A two-dimensional exciton near a metal gate

At the distance d = 10 begins a metal, so v = 1/r − 1/√(r² + 400). In excitonic units the relative motion in the continuum plane has H = −½∇² + V, with V = −v. Enclose E, the lowest level with angular momentum m = 0.

Bounds are rounded outwards (lower ones down, upper ones up), and coefficients so as to raise the parabola; even an exact value may get a small safety margin. Gaps and percentages come from the printed numbers.

Near 0, v ≈ 1/r − 0.05, and far out v ≈ 200/r³. Since V ≥ −1/r, the Coulomb level with no nodes, n = 1/2, gives E ≥ −1²/(2·0.5²) = −2. V is concave in r², so it lies below the parabola −1.45 + 0.5r² that touches at r = 1. Its frequency is ω = √1, so E ≤ −1.45 + ω ≤ −0.449.

The positive function ψ = (r + 29)^(−0.754) exp(−1.974r) has
  Hψ/ψ = V − 1.948338 + 1/r − 1.501396/(r + 29) − 0.661258/(r + 29)².
Interval arithmetic shows that this exceeds −1.96 everywhere, so by Barta's theorem E does too.
Some values, each from the unrounded v:
r | r·v | V | parabola | Hψ/ψ
0.01 | 1.00 | −100 | −1.45 | −1.951
0.05 | 0.998 | −20.0 | −1.45 | −1.951
0.1 | 0.995 | −9.95 | −1.45 | −1.951
0.2 | 0.990 | −4.95 | −1.43 | −1.951
0.4 | 0.980 | −2.45 | −1.37 | −1.950
0.5 | 0.975 | −1.95 | −1.33 | −1.950
0.8 | 0.960 | −1.20 | −1.13 | −1.950
1 | 0.950 | −0.950 | −0.950 | −1.949
2 | 0.900 | −0.450 | 0.550 | −1.948

Temple's E ≥ ⟨H⟩ − variance/(ρ − ⟨H⟩) needs a floor ρ under all but one level of m = 0. Counting nodes in a staircase below V gives ρ = −0.19. The trial φ = exp(−2r) has Hφ = (−2)exp(−2r) + (V + 1/r)φ, so ⟨H⟩ ≈ 2.000 − 3.950 = −1.950, the first term being kinetic, with variance 1.27e-9. Subtracting 1.27e-9/1.76 gives E ≥ −1.951.

Lehmann's and Ritz's bounds from (1 + (α − 2)r)exp(−αr), with a geometric sequence of α chosen afresh in each row. The moments (uncertified) are Ritz's, and the variance is that of the mixture with the highest Temple bound. Gaps are relative to the binding at the best upper bound.
functions | first α | ratio | ⟨r⟩ | ⟨v⟩ | variance | lower | upper | gap/binding | seconds, given the α
1 | 2 | – | 0.500 | 3.95 | 1.3e-9 | −1.95002338359 | −1.95002338286 | 3.7e-10 | 0.02

So −1.95002338359 ≤ E ≤ −1.95002338286. Relative to the binding energy, the earlier lower bounds fall short of the best upper one by 2.6% (Coulomb) and 0.51% (Barta).

Some low levels:
m, level | lower | upper
0, 1 | −1.9501 | −1.9500
1, 1 | −0.1729 | −0.1728
0, 2 | −0.1731 | −0.1730
2, 1 | −0.0337 | −0.0336
1, 2 | −0.0350 | −0.0349
0, 3 | −0.0354 | −0.0353
So 2p lies at least 0.0001 above 2s, with which 1/r makes it degenerate. The first two s levels' upper bounds give binding energies in the ratio 11, against 9 for 1/r.